Weighted clusters for the spin-1/2 XXZ model on the body-centred cubic lattice, Δ = 0.5

Spins 1/2 sit on the infinite body-centred cubic lattice. Its 3D cell has one site (A), and A(1,0,0) is A shifted by (1,0,0) cells. Each cell's four bonds are equivalent, with J = 1: A–A(1,0,0), A–A(0,1,0), A–A(0,0,1), A–A(1,1,1).
H = Σ J (SˣᵢSˣⱼ + SʸᵢSʸⱼ + Δ SᶻᵢSᶻⱼ) counts each bond once, with Δ = 0.5 and ħ = 1. Bound the ground-state energy per site, e.

Bounds are rounded outwards (lower ones down, upper ones up). Gaps and percentages come from the printed numbers.

Let t be the mean of ⟨SˣSˣ + SʸSʸ⟩ over the bonds and z that of ⟨SᶻSᶻ⟩ over the bonds. Then e = 4t + 2z. One bond splits by its total Sᶻ, with levels −0.625, 0.375, 0.125. Term by term, e ≥ −4 × 0.625 = −2.5000.

Any state bounds e from above. These repeat a unit along the given cell vectors, perhaps with commuting or disjoint gates on top, so that interval arithmetic can evaluate them on the infinite lattice.
optimized unit | repeated by | e ≤
two unentangled spins | (1,1,0) (1,0,1) (0,1,1) | −1 + 10⁻⁶
two spins with 8 commuting gates exp(−iθSᶻSᶻ), one a bond, in local axes | (1,1,0) (1,0,1) (0,1,1) | −1.0769
one 16-site cluster | (2,2,0) (2,0,2) (0,2,2) | −1.0395
one 16-site cluster joined by four 4-site gates | (2,2,0) (2,0,2) (0,2,2) | −1.0590

For Anderson's cluster bound, spread one cell's total couplings, 4 for t and 2 for z, over the matching terms in a cluster, to make an operator W. Averaged over its symmetry copies, ⟨W⟩ = e in the ground state, so e ≥ λ for its lowest eigenvalue λ. The weights can be tuned, and other terms added with weights that cancel over equivalent places, since neither changes that average. These are six of 43 clusters tried with tuned weights, each the best trade-off of bound and simplicity in its size range, except V, picked as a weaker contrast:
I, A with four of its eight neighbours: A, A(−1,0,0), A(0,−1,0), A(0,0,−1), A(1,1,1)
II, A with six of its eight neighbours: A, A(0,−1,0), A(0,0,−1), A(1,1,1), A(0,1,0), A(0,0,1), A(−1,−1,−1)
III, A with its eight neighbours: A, A(1,0,0), A(−1,0,0), A(0,1,0), A(0,−1,0), A(0,0,1), A(0,0,−1), A(1,1,1), A(−1,−1,−1)
IV, A with its eight neighbours and three further sites: A, A(−1,0,0), A(1,0,0), A(0,−1,0), A(0,0,−1), A(1,1,1), A(0,1,0), A(0,0,1), A(−1,−1,−1), A(−1,−1,0), A(−1,0,−1), A(0,1,1)
V, a bond with eight of its 14 neighbours and two further sites: A, A(1,0,0), A(−1,0,0), A(2,0,0), A(−2,0,0), A(3,0,0), A(0,−1,0), A(0,0,−1), A(1,1,0), A(1,0,1), A(0,−1,−1), A(1,1,1)
VI, a bond with twelve of its 14 neighbours: A, A(1,0,0), A(0,−1,0), A(0,0,−1), A(1,1,0), A(1,0,1), A(0,−1,−1), A(1,1,1), A(0,1,0), A(0,0,1), A(1,−1,0), A(1,0,−1), A(−1,−1,−1), A(2,1,1)

The table has certified lower bounds on e, with the number of free weights in brackets. The gap is from a row's best bound to the best trial state's energy, relative to that energy's magnitude, 1.0769.
cluster | sites | bonds | equal weights | tuned weights | added pair terms | added four-site terms | gap | seconds
I | 5 | 4 | −1.3562 | none free | none free | none free | 26% | <0.1
II | 7 | 6 | −1.2411 | none free | none free | none free | 15% | 0.2
III | 9 | 8 | −1.1823 | none free | none free | none free | 9.8% | 0.5
IV | 12 | 20 | −1.2329 | −1.1700 (12) | −1.1512 (32) | not run | 6.9% | 5
V | 12 | 17 | −1.3664 | −1.2259 (8) | −1.2133 (16) | −1.2115 (80) | 12% | 47
VI | 14 | 25 | −1.2310 | −1.1586 (8) | −1.1582 (18) | not run | 7.5% | 7
On IV, tuned weights close 40% of the gap from −1.2329 and added pair terms 12%. The 9 sites of III beat the 12 of V by 0.0292.

Number the sites of VI from 1 to 14. Each row's terms share its weight evenly.
for | terms | equal weight | mean in a ground state of that W | tuned weight
t | 1–2 | 0.16 | −0.242 | 1.45
t | 1–3, 1–4, 1–8, 2–5, 2–6, 2–7 | 0.96 | −0.245 | 1.6
t | 1–9, 1–10, 1–13, 2–11, 2–12, 2–14 | 0.96 | −0.271 | 1.41
t | 3–6, 3–7, 4–5, 4–7, 5–8, 6–8 | 0.96 | −0.261 | −0.08
t | 3–11, 4–12, 5–9, 6–10, 7–13, 8–14 | 0.96 | −0.335 | −0.38
z | 1–2 | 0.08 | −0.035 | −0.81
z | 1–3, 1–4, 1–8, 2–5, 2–6, 2–7 | 0.48 | −0.041 | 0.98
z | 1–9, 1–10, 1–13, 2–11, 2–12, 2–14 | 0.48 | −0.054 | 1.22
z | 3–6, 3–7, 4–5, 4–7, 5–8, 6–8 | 0.48 | −0.056 | 0.12
z | 3–11, 4–12, 5–9, 6–10, 7–13, 8–14 | 0.48 | −0.102 | 0.49
Equal weights let t be −0.335 on 3–11 but −0.242 on the equivalent 1–2. Tuning gives these two terms the weights −0.063 and 1.5, and both means become −0.269 in a mixture of the tuned W's lowest states. For total Sᶻ = 0, 1, 2, 3, 4, W's lowest levels are −1.1586, −1.1508, −1.1274, −1.0860, −1.0220, and no other sector goes below the least of them. With these rounded weights, interval Cholesky factorization proves W ≥ −1.1586, so e ≥ −1.1586.

The best lower bound is the table's entry for IV with added pair terms, whose certificate isn't printed. So −1.1512 ≤ e ≤ −1.0769, which is 0.0769 to 0.1512 below the unentangled state's −1. Quantum Monte Carlo on 1000 sites at temperature 1/40 gives an uncertified −1.0856 ± 0.0003, 88% of the way from the lower bound to the upper.
uncertified mean | optimum of cluster IV | best trial state | difference × coefficient in e
t | −0.2725 | −0.2570 | 0.0620
z | −0.0307 | −0.0246 | 0.0122
The last column adds up to 0.0742, which differs from cluster IV's gap of 0.0743 owing to rounding.

Retuning cluster IV, without added terms, at other values of Δ gives these bounds, beside its uncertified means:
Δ | e ≥ | t | z
−0.1 | −1.0923 | −0.28 | −0.03
0.1 | −1.1164 | −0.28 | −0.03
0.3 | −1.1422 | −0.28 | −0.03
0.7 | −1.2000 | −0.27 | −0.04
0.9 | −1.2326 | −0.27 | −0.04
1.3 | −1.4794 | −0.10 | −0.21
Used as a trial state at another Δ, the original ground state has energy e + (4z)(Δ − 0.5), which can't be below that row's bound. Since e ≤ −1.0769, Δ = 0.9 gives z ≥ (−1.2326 + 1.0769)/1.6 ≥ −0.098 and Δ = −0.1 gives z ≤ (−1.0923 + 1.0769)/(−2.4) ≤ 0.007.